Testing a bound from the variance for a linear rotor in an axial field

A linear rotor has H = L² + V with V = 4 cos θ − cos²θ − (1/2) cos³θ, in units of its rotational constant. E₀ is its lowest energy. The ground state has no node, so work among functions of θ alone. Here ∇²ψ = ψ″ + ψ′ cot θ, with weight sin θ. With c = cos θ ∈ [−1, 1], V = −c³/2 − c² + 4c. The state ψ = 1 + c/4 has mean energy η and variance σ². Let C = η − σ. Prove or refute the claim E₀ ≥ C.

Bounds are rounded outwards (lower ones down, upper ones up), energy variances are rounded up, and in the proof C is rounded towards E₀. Gaps and percentages come from the rounded numbers as printed.

For ψ = 1 + c/4, Hψ = −c⁴/8 − 3c³/4 + 9c/2. Averaging over the normalized measure, ⟨cⁿ⁺²⟩/⟨cⁿ⟩ = (n + 1)/(n + 3) and odd moments vanish, so ⟨c²⟩ = 1/3, ⟨c⁴⟩ = 1/5, ⟨c⁶⟩ = 1/7 and ⟨c⁸⟩ = 1/9. Then
  ‖ψ‖² = ⟨c²/16 + c/2 + 1⟩ = 1/48 + 1 = 49/48
  (ψ, Hψ) = ⟨−c⁵/32 − 5c⁴/16 − 3c³/4 + 9c²/8 + 9c/2⟩ = −1/16 + 3/8 = 5/16
  ‖Hψ‖² = ⟨c⁸/64 + 3c⁷/16 + 9c⁶/16 − 9c⁵/8 − 27c⁴/4 + 81c²/4⟩ = 1/576 + 9/112 − 27/20 + 27/4 = 110519/20160
so η = (5/16)/(49/48) = 15/49 and σ² = (110519/20160)/(49/48) − (15/49)² < 5.28. Exactly, σ² = 760133/144060, so C = 15/49 − √(760133/144060) > −1.9910. Some point of the spectrum lies within σ of η, but it need not be the lowest.

Take ψ = 1 − 5c/3 + c², so that ψ′ = (5/3 − 2c) sin θ. Averaging over the normalized measure, ⟨cⁿ⁺²⟩/⟨cⁿ⟩ = (n + 1)/(n + 3) and odd moments vanish, so ⟨c²⟩ = 1/3, ⟨c⁴⟩ = 1/5 and ⟨c⁶⟩ = 1/7. Then
  norm = ⟨c⁴ − 10c³/3 + 43c²/9 − 10c/3 + 1⟩ = 1/5 + 43/27 + 1 = 377/135
  kinetic = ⟨−4c⁴ + 20c³/3 + 11c²/9 − 20c/3 + 25/9⟩ = −4/5 + 11/27 + 25/9 = 322/135
  potential = ⟨−c⁷/2 + 2c⁶/3 + 89c⁵/18 − 148c⁴/9 + 395c³/18 − 43c²/3 + 4c⟩ = 2/21 − 148/45 − 43/9 = −279/35
and E₀ ≤ (322/135 − 279/35)/(377/135) = −5279/2639 < −2.0003. That is less than C, so the claim is false.

A valid lower bound. For real W(θ), integrating ‖ψ′ + Wψ‖² by parts gives H = A†A + U, with A = d/dθ + W and U = V + div W − W², where div W = W′ + W cot θ. As A†A ≥ 0, E₀ ≥ inf U, and a number lies under U if the difference can be written with no negative term. With W = (bc + a) sin θ, U = b²c⁴ + (2ab − 1/2)c³ + (a² − b² + 3b − 1)c² + (−2ab + 2a + 4)c − a² − b, and inf U is largest near a = −1.50 and b = −0.267. For W = (−21c/80 − 3/2) sin θ,
  div W = −63c²/80 − 3c + 21/80 and W² = −441c⁴/6400 − 63c³/80 − 13959c²/6400 + 63c/80 + 9/4
  U = 441c⁴/6400 + 23c³/80 + 2519c²/6400 + 17c/80 − 159/80
  U + 2027/1000 = (c + 1/2)²[(c + 1)(441c/6400 + 479/3200) + 1843/230400] + (1/11520)(c + 19/20)² ≥ 0
so E₀ ≥ −2027/1000 = −2.027.

So −2.0270 ≤ E₀ ≤ −2.0003, a gap of 1.1% of the zero-point energy (2.48). Numerically (uncertified) E₀ ≈ −2.01572. On the same scale the lower bound misses it by 0.45%, and the upper by 0.62%. C ≈ −1.99094 lies above the numerical E₀ by 1.0% of that scale. The next level in this sector is near 2.22, against η ≈ 0.306.